4-state Potts chain, with J₁, J₃ and h

Each site of an infinite chain has a colour s, which is a, b, c or d. The energy is the sum over i of w = J₁δ(sᵢ₋₁, sᵢ) + J₃δ(sᵢ₋₃, sᵢ) − hδ(sᵢ, a). Bound the least energy per site, E₀, over all sequences, for (J₁, J₃, h) = (3, −1, 4), (4, 3, 16) and (−3, 3, 4).

The colours other than a are equivalent, so after each step they are renamed in order of first appearance in the state. A sequence is a walk v → v′ on 15 states, the last three symbols, and w(x) is the cost of appending x. For any function u, u(v′) − u(v) telescopes, so E₀ ≥ min [w + u(v′) − u(v)] over all steps. Any cycle's mean cost is an upper bound, and the best u reaches the minimum mean cycle.

For (3, −1, 4), no step is cheaper than appending a to aab, so E₀ ≥ −1 − 4 = −5. Howard's policy iteration chooses one step p from each state, at first the cheapest. It keeps the best cycle, reroutes the states that miss it, and solves u(v) = w − (cycle mean) + u(v′) along p. The next round takes the steps of least w + u(v′). The table gives each round's p, after rerouting, and its u.

v | w(a) | w(b) | w(c) | w(d) | p₁ | u₁ | p₂ | u₂
aaa | −2 | 0 | 0 | 0 | a | 0 | b | 8/3
aab | −5 | 3 | 0 | 0 | a | −2 | a | 0
aba | −2 | 0 | 0 | 0 | a | 1 | a | 7/3
abb | −5 | 3 | 0 | 0 | a | −1 | a | 1/3
abc | −5 | 0 | 3 | 0 | a | −1 | a | 1/3
baa | −1 | −1 | 0 | 0 | a | 1 | b | 5/3
bab | −4 | 2 | 0 | 0 | a | −1 | a | 1
bac | −4 | −1 | 3 | 0 | a | −1 | a | 1
bba | −1 | −1 | 0 | 0 | a | 2 | b | 8/3
bbb | −4 | 2 | 0 | 0 | a | 0 | a | 4/3
bbc | −4 | −1 | 3 | 0 | a | 0 | a | 4/3
bca | −1 | −1 | 0 | 0 | a | 2 | b | 8/3
bcb | −4 | 2 | 0 | 0 | a | 0 | a | 4/3
bcc | −4 | −1 | 3 | 0 | a | 0 | a | 4/3
bcd | −4 | −1 | 0 | 3 | a | 0 | a | 4/3

Gaps are relative to the full range of the energy per site, from the minimum to the maximum mean cycle, 14/3.
Round 1: repeating (a) gives E₀ ≤ −2. A worst step, baa → aab, gives E₀ ≥ −1 − 2 − 1 = −4, a gap of 43%.
Round 2: repeating (aab) gives E₀ ≤ −8/3. Take u = u₂. Then no excess Δ = w + u(v′) − u(v) + 8/3 is negative:

v | u | Δ(a) | Δ(b) | Δ(c) | Δ(d)
aaa | 8/3 | 2/3 | 0 | 0 | 0
aab | 0 | 0 | 6 | 3 | 3
aba | 7/3 | 0 | 4/3 | 4/3 | 4/3
abb | 1/3 | 0 | 20/3 | 11/3 | 11/3
abc | 1/3 | 0 | 11/3 | 20/3 | 11/3
baa | 5/3 | 8/3 | 0 | 1 | 1
bab | 1 | 0 | 4 | 2 | 2
bac | 1 | 0 | 1 | 5 | 2
bba | 8/3 | 2/3 | 0 | 1 | 1
bbb | 4/3 | 0 | 14/3 | 8/3 | 8/3
bbc | 4/3 | 0 | 5/3 | 17/3 | 8/3
bca | 8/3 | 2/3 | 0 | 1 | 1
bcb | 4/3 | 0 | 14/3 | 8/3 | 8/3
bcc | 4/3 | 0 | 5/3 | 17/3 | 8/3
bcd | 4/3 | 0 | 5/3 | 8/3 | 17/3

Δ vanishes along aab → aba → baa → aab, which repeats (aab), so E₀ = (J₁ + 3J₃ − 2h)/3 = −8/3. No other cycle ties. Now vary h alone. As E₀ is concave, certificates at the crossings and limits (not shown) prove the whole table.

a ground state | E₀ | range
(bcd) | −1 | h ≤ 0
(abc) | (−3 − h)/3 | 0 ≤ h ≤ 3
(aab) | −2h/3 | 3 ≤ h ≤ 6
(a) | 2 − h | h ≥ 6

For (4, 3, 16), no step is cheaper than appending a to bab, so E₀ ≥ −16.

v | w(a) | w(b) | w(c) | w(d) | p₁ | u₁
aaa | −9 | 0 | 0 | 0 | a | 0
aab | −13 | 4 | 0 | 0 | a | −7
aba | −9 | 0 | 0 | 0 | a | −3
abb | −13 | 4 | 0 | 0 | a | −10
abc | −13 | 0 | 4 | 0 | a | −10
baa | −12 | 3 | 0 | 0 | a | −3
bab | −16 | 7 | 0 | 0 | a | −10
bac | −16 | 3 | 4 | 0 | a | −10
bba | −12 | 3 | 0 | 0 | a | −6
bbb | −16 | 7 | 0 | 0 | a | −13
bbc | −16 | 3 | 4 | 0 | a | −13
bca | −12 | 3 | 0 | 0 | a | −6
bcb | −16 | 7 | 0 | 0 | a | −13
bcc | −16 | 3 | 4 | 0 | a | −13
bcd | −16 | 3 | 0 | 4 | a | −13

Round 1: repeating (a) gives E₀ ≤ −9. Take u = u₁. Then no excess Δ = w + u(v′) − u(v) + 9 is negative:

v | u | Δ(a) | Δ(b) | Δ(c) | Δ(d)
aaa | 0 | 0 | 2 | 2 | 2
aab | −7 | 0 | 10 | 6 | 6
aba | −3 | 0 | 2 | 2 | 2
abb | −10 | 0 | 10 | 6 | 6
abc | −10 | 0 | 6 | 10 | 6
baa | −3 | 0 | 8 | 5 | 5
bab | −10 | 0 | 16 | 9 | 9
bac | −10 | 0 | 12 | 13 | 9
bba | −6 | 0 | 8 | 5 | 5
bbb | −13 | 0 | 16 | 9 | 9
bbc | −13 | 0 | 12 | 13 | 9
bca | −6 | 0 | 8 | 5 | 5
bcb | −13 | 0 | 16 | 9 | 9
bcc | −13 | 0 | 12 | 13 | 9
bcd | −13 | 0 | 12 | 9 | 13

Δ vanishes along aaa → aaa, which repeats (a), so E₀ = J₁ + J₃ − h = −9. No other cycle ties. Now vary h alone.

a ground state | E₀ | range
(bc) | 0 | h ≤ 0
(ab) | −h/2 | 0 ≤ h ≤ 14
(a) | 7 − h | h ≥ 14

For (−3, 3, 4), no step is cheaper than appending a to baa, so E₀ ≥ −3 − 4 = −7.

v | w(a) | w(b) | w(c) | w(d) | p₁ | u₁ | p₂ | u₂
aaa | −4 | 0 | 0 | 0 | a | 0 | a | 0
aab | −1 | −3 | 0 | 0 | b | −4 | b | −4
aba | −4 | 0 | 0 | 0 | a | −3 | a | −3
abb | −1 | −3 | 0 | 0 | b | −5 | b | −5
abc | −1 | 0 | −3 | 0 | c | −5 | c | −5
baa | −7 | 3 | 0 | 0 | a | −3 | a | −3
bab | −4 | 0 | 0 | 0 | a | −3 | a | −3
bac | −4 | 3 | −3 | 0 | a | −3 | c | −4
bba | −7 | 3 | 0 | 0 | a | −6 | a | −6
bbb | −4 | 0 | 0 | 0 | a | −6 | a | −6
bbc | −4 | 3 | −3 | 0 | a | −6 | a | −6
bca | −7 | 3 | 0 | 0 | a | −6 | a | −6
bcb | −4 | 0 | 0 | 0 | a | −6 | a | −6
bcc | −4 | 3 | −3 | 0 | a | −6 | a | −6
bcd | −4 | 3 | 0 | −3 | a | −6 | a | −6

Gaps are relative to the full range, 7.
Round 1: repeating (a) gives E₀ ≤ −4. The worst step, bac → abb, gives E₀ ≥ −3 − 5 + 3 = −5, a gap of 14%.
Round 2: repeating (a) gives E₀ ≤ −4. Take u = u₂. Then no excess Δ = w + u(v′) − u(v) + 4 is negative:

v | u | Δ(a) | Δ(b) | Δ(c) | Δ(d)
aaa | 0 | 0 | 0 | 0 | 0
aab | −4 | 4 | 0 | 3 | 3
aba | −3 | 0 | 4 | 3 | 3
abb | −5 | 2 | 0 | 3 | 3
abc | −5 | 2 | 3 | 0 | 3
baa | −3 | 0 | 6 | 3 | 3
bab | −3 | 0 | 2 | 2 | 2
bac | −4 | 1 | 6 | 0 | 3
bba | −6 | 0 | 10 | 6 | 6
bbb | −6 | 0 | 4 | 4 | 4
bbc | −6 | 0 | 7 | 1 | 4
bca | −6 | 0 | 9 | 7 | 6
bcb | −6 | 0 | 4 | 4 | 4
bcc | −6 | 0 | 7 | 1 | 4
bcd | −6 | 0 | 7 | 4 | 1

Δ vanishes along aaa → aaa, which repeats (a), so E₀ = J₁ + J₃ − h = −4. Other cycles, such as (aaabbb), have no excess either. In all, 9 steps on 6 states lie on such cycles. The largest eigenvalue of their adjacency matrix is the root 1.4570 of x⁶ − x⁵ − 3, whose logarithm, 0.376, is the residual entropy per site. Now vary h alone.

a ground state | E₀ | range
(bbbccc) | −2 | h ≤ 0
(aaabbb) | (−4 − h)/2 | 0 ≤ h ≤ 4
(a) | −h | h ≥ 4